Checking a proposed bound for the transverse-field Ising model on a graph of five sites and five bonds

Each site has a spin ½ with Pauli matrices X, Y, Z, and a string is a product of these. A bound on the lowest eigenvalue E₀ is claimed by adding the numbered lines. Is the proof sound, and is the claim true?
  (a) H = 2Z₁Z₂ + 2Z₂Z₃ + Z₂Z₄ + Z₂Z₅ + Z₄Z₅ − 4X₁ − 5X₂ − 4X₃ − 4X₄ − 4X₅
    (1) Z₂Z₄ + Z₂Z₅ + Z₄Z₅ ≥ −1, as the strings commute, and their product keeps the three terms from all being negative
    (2) −4X₁ − 5X₂ + 2Z₁Z₂ ≥ −3√5, as these anticommute
    (3) −4X₃ + 2Z₂Z₃ ≥ −2√5, as these anticommute
    (4) −4X₄ ≥ −4
    (5) −4X₅ ≥ −4
    Claim: E₀ ≥ −9 − 5√5
  (b) H = −3Z₁Z₂ − Z₂Z₃ − Z₂Z₄ − Z₂Z₅ − 2Z₄Z₅ − 4X₁ − 2X₂ − 2X₃ − 2X₄ − 2X₅
    (1) −Z₂Z₄ − Z₂Z₅ − 2Z₄Z₅ ≥ −2, as one term is frustrated
    (2) −4X₁ − 3Z₁Z₂ ≥ −5, as these anticommute
    (3) −2X₂ ≥ −2
    (4) −2X₃ − Z₂Z₃ ≥ −√5, as these anticommute
    (5) −2X₄ ≥ −2
    (6) −2X₅ ≥ −2
    Claim: E₀ ≥ −13 − √5

Proved bounds are rounded outwards (lower ones down, upper ones up). Percentages come from the rounded numbers as printed.

(a) Line by line:
(1) (Z₂Z₄)(Z₂Z₅) = Z₄Z₅, so when the first two terms are negative the third is positive. The cheapest term to give up leaves −1.
(2) X₁ and X₂ commute, and leave the cross term 2(−4X₁)(−5X₂) = 40X₁X₂. The square is 45 + 40X₁X₂, so the minimum is −√85, not −3√5.
(3) (−4X₃ + 2Z₂Z₃)² = 20, so the minimum is −2√5.
(4) (−4X₄)² = 16, so the minimum is −4.
(5) (−4X₅)² = 16, so the minimum is −4.
The left sides add up to H. With line (2) corrected, the argument proves only E₀ ≥ −1 − √85 − 2√5 − 4 − 4 = −9 − 2√5 − √85 ≥ −22.6917, against the claimed −9 − 5√5 ≈ −20.1803.

For an upper bound, take these blocks side by side (unnormalized, with Z = 1 on ↑):
  3|↑↑↑⟩ + 4|↑↑↓⟩ + 5|↑↓↑⟩ + 4|↑↓↓⟩ + 4|↓↑↑⟩ + 5|↓↑↓⟩ + 4|↓↓↑⟩ + 3|↓↓↓⟩ on sites 1, 2 and 3, with ⟨X₁⟩ = ⟨X₃⟩ = 32/33, ⟨X₂⟩ = 31/33, ⟨Z₂⟩ = 0, ⟨Z₁Z₂⟩ = ⟨Z₂Z₃⟩ = −8/33
  |↑↑⟩ + |↑↓⟩ + |↓↑⟩ + |↓↓⟩ on sites 4 and 5, with ⟨X₄⟩ = ⟨X₅⟩ = 1, ⟨Z₄⟩ = ⟨Z₅⟩ = ⟨Z₄Z₅⟩ = 0
A term's mean is the product of its parts' means in the blocks. This gives ⟨H⟩ = 2·(−8/33) + 2·(−8/33) − 4·(32/33) − 5·(31/33) − 4·(32/33) − 4 − 4 = −707/33 ≤ −21.4242. That is below the claimed bound, so the claim is false.

Hence −22.6917 ≤ E₀ ≤ −21.4242, a gap of 5.9% of the trial energy's depth below the spectrum's mean (at 0). Numerically (uncertified) E₀ ≈ −21.6050, so the lower bound has 86% of the slack.

(b) Line by line:
(1) (−Z₂Z₄)(−Z₂Z₅) = Z₄Z₅, so when the first two terms are negative the third is negative too. The least value is −4, not −2.
(2) (−4X₁ − 3Z₁Z₂)² = 25, so the minimum is −5.
(3) (−2X₂)² = 4, so the minimum is −2.
(4) (−2X₃ − Z₂Z₃)² = 5, so the minimum is −√5.
(5) (−2X₄)² = 4, so the minimum is −2.
(6) (−2X₅)² = 4, so the minimum is −2.
The left sides add up to H. With line (1) corrected, the argument proves only E₀ ≥ −4 − 5 − 2 − √5 − 2 − 2 = −15 − √5 ≥ −17.2361, against the claimed −13 − √5 ≈ −15.2361.

For an upper bound, start from the state with X₁ = X₂ = X₃ = X₄ = X₅ = 1. With c = cos θ and s = sin θ, U = exp(iθG/2) has U†PU = cP + i·sPG if P anticommutes with G. Apply U in turn for
  G = Z₁Y₂, c₁ = 15/17, s₁ = 8/17
  G = Y₄Z₅, c₂ = 15/17, s₂ = 8/17
  G = Y₂Z₄, c₃ = 24/25, s₃ = 7/25
  G = Z₂Y₃, c₄ = 24/25, s₄ = 7/25
Only products of the fixed strings have nonzero means in the starting state, so ⟨Z₁Z₂⟩ = s₁c₃ = 192/425, ⟨Z₂Z₃⟩ = s₄ = 7/25, ⟨Z₂Z₄⟩ = c₁s₃ = 21/85, ⟨Z₂Z₅⟩ = c₁s₂s₃ = 168/1445, ⟨Z₄Z₅⟩ = s₂ = 8/17, ⟨X₁⟩ = c₁ = 15/17, ⟨X₂⟩ = c₁c₃c₄ = 1728/2125, ⟨X₃⟩ = c₄ = 24/25, ⟨X₄⟩ = c₂c₃ = 72/85, ⟨X₅⟩ = c₂ = 15/17. This gives ⟨H⟩ = −3·(192/425) − 7/25 − 21/85 − 168/1445 − 2·(8/17) − 4·(15/17) − 2·(1728/2125) − 2·(24/25) − 2·(72/85) − 2·(15/17) ≤ −13.4743. That does not contradict the claim.

On any set of mutually anticommuting strings P, Σ⟨P⟩² ≤ 1, because the operator Σ⟨P⟩P has the mean Σ⟨P⟩² and squares to that same number. These inequalities can be added with weights. The weighted sets
  12 × {Z₁Z₂, X₁}
  1 × {Z₁Z₂, X₂}
  5 × {Z₂Z₃, X₃}
  4 × {Z₂Z₄, X₂}
  1 × {Z₂Z₅, X₂}
  3 × {Z₂Z₅, X₅}
  6 × {Z₄Z₅, X₄}
  3 × {Z₄Z₅, X₅}
add up to 13⟨Z₁Z₂⟩² + 5⟨Z₂Z₃⟩² + 4⟨Z₂Z₄⟩² + 4⟨Z₂Z₅⟩² + 9⟨Z₄Z₅⟩² + 12⟨X₁⟩² + 6⟨X₂⟩² + 5⟨X₃⟩² + 6⟨X₄⟩² + 6⟨X₅⟩² ≤ 35. By Cauchy–Schwarz, with each squared coupling divided by its coefficient in that sum,
  ⟨H⟩² ≤ 35·(9/13 + 1/5 + 1/4 + 1/4 + 4/9 + 16/12 + 4/6 + 4/5 + 4/6 + 4/6) = 48895/234,
so E₀ ≥ −14.4553. The claim is true, though its proof was not sound.

Hence −14.4553 ≤ E₀ ≤ −13.4743, a gap of 7.3% of the trial energy's depth below the spectrum's mean (at 0). Numerically E₀ ≈ −13.8016, so the lower bound has 67% of the slack.